O(5) quantum rotors on the hexagonal diamond lattice

Each site of the infinite hexagonal diamond lattice (puckered honeycomb layers, joined by axial bonds) has a unit vector n with 5 components, whose squared angular momentum L² has levels l(l + 3). A site has 3 layer bonds and 1 axial bond.
H = ½ Σ L_i² − 6 Σ_layer n_i·n_j − 6 Σ_axial n_i·n_j.
Bound the ground-state energy per site, e.

Bounds are rounded outwards (lower ones down, upper ones up). Gaps come from the printed bounds.

Write the coupling as −12n·γn, where the matrix γ has 1/4 on layer bonds and 1/4 on axial bonds. Then −1 ≤ γ ≤ 1, and dropping L² gives e ≥ −12. Next give each bond the share |γ_ij| of its ends' kinetic energy. Its ground state is rotation invariant, and there it is |γ_ij| times the pendulum L² − 24 cos θ, with cos θ = n_i·n_j, which is tridiagonal on the zonal harmonics C_l, since cos θ C_l = ((l + 3)C_(l+1) + l C_(l−1))/(2l + 3). Its off-diagonal entries are negative, so putting any positive numbers in place of the C_l bounds it by the least ratio of a row's value to its C_l. Successive ratios C_l/C_(l−1) = 0.526, 0.391, 0.297, 0.231, 0.185, 0.184, 1, 1, … give at least −12.64. The shares add up to ½ per site, so e ≥ −6.320.

Completing a square gives L_i² ≥ div F_i − F_i² for any tangent field F_i. For a matrix B = b(γ), let F_i be the part of (Bn)_i tangent to the sphere, and s = n_i·(Bn)_i. Then L_i² ≥ 4(B_ii − s) + s² − (Bn)_i², and s² − 4s ≥ −4. What is left of H is a quadratic form in unit vectors, which its extreme eigenvalue bounds, so
e ≥ 2 tr b − 2 − ½ max(b² + 24γ),
with the trace taken per site and the maximum over −1 ≤ γ ≤ 1. Closed walks, with steps u = 1/4 and v = 1/4, give tr γ² = 3u² + v² = 1/4, tr γ⁴ = 15u⁴ + 12u²v² + v⁴ = 7/64 and tr γ⁶ = 93u⁶ + 135u⁴v² + 27u²v⁴ + v⁶ = 1/16, while tr γ = tr γ³ = tr γ⁵ = 0.
b = 4.11 − 2.92γ has tr b = 4.11 and b² + 24γ = 16.8921 − 0.0024γ + 8.5264γ² ≤ 25.421, so e ≥ −6.491.
b = 4.87 − 2.89γ − 1.43γ² has tr b = 4.5125 and b² + 24γ = 23.7169 − 4.1486γ − 5.5761γ² + 8.2654γ³ + 2.0449γ⁴ ≤ 24.303, so e ≥ −5.127.
b = 4.91 − 2.44γ − 1.26γ² − 0.84γ³ has tr b = 4.595 and b² + 24γ = 24.1081 + 0.0392γ − 6.4196γ² − 2.1γ³ + 5.6868γ⁴ + 2.1168γ⁵ + 0.7056γ⁶ ≤ 24.137, so e ≥ −4.879.
The spherical model's b = √(24 − 24γ) has tr b ≥ 4.7116 by Gauss quadrature, so e ≥ −4.577, which is the spin-wave energy less 2.

From above, independent rotors with |ψ|² = exp(κ cos θ) have ⟨cos θ⟩ = m(κ) = I_(5/2)(κ)/I_(3/2)(κ) and energy ½κm − 12m². At κ = 7.9, m = 0.7652 and e ≤ −4.003. If |ψ|² is the distribution of the directions of correlated Gaussian vectors, the bound is only −3.474.

The table collects the lower bounds, by the degree of b. Gaps to −4.003 are relative to the best trial state's |e|, 4.003.
method | e ≥ | gap | seconds
single bonds | −6.320 | 58% | –
degree 1 | −6.491 | 62% | 0.005
degree 2 | −5.127 | 28% | 0.007
degree 3 | −4.879 | 22% | 0.007
degree 5 | −4.644 | 16% | 0.02
degree 8 | −4.594 | 15% | 0.09
square root | −4.577 | 14% | 0.1
So −4.577 ≤ e ≤ −4.003. Second-order perturbation theory gives −(3/2 × 36 + 1/2 × 36)/20 ≈ −3.600, above a trial state. Spin waves give −12 + 2 × 4.712 ≈ −2.58, above a trial state.

With N components, the coupling scaled as N(N − 1), and the better lower bound's gap relative to the size of the upper bound:
N | factor | e ≥ (bonds) | e ≥ (square root) | e ≤ | state | gap
2 | 0.1 | −0.687 | −0.581 | −0.484 | product | 20%
3 | 0.3 | −1.966 | −1.520 | −1.306 | product | 16%
9 | 3.6 | −22.26 | −15.45 | −13.63 | product | 13%
16 | 12 | −73.32 | −49.72 | −45.76 | Gaussian | 8.7%
32 | 49.6 | −300.60 | −201.00 | −192.86 | Gaussian | 4.2%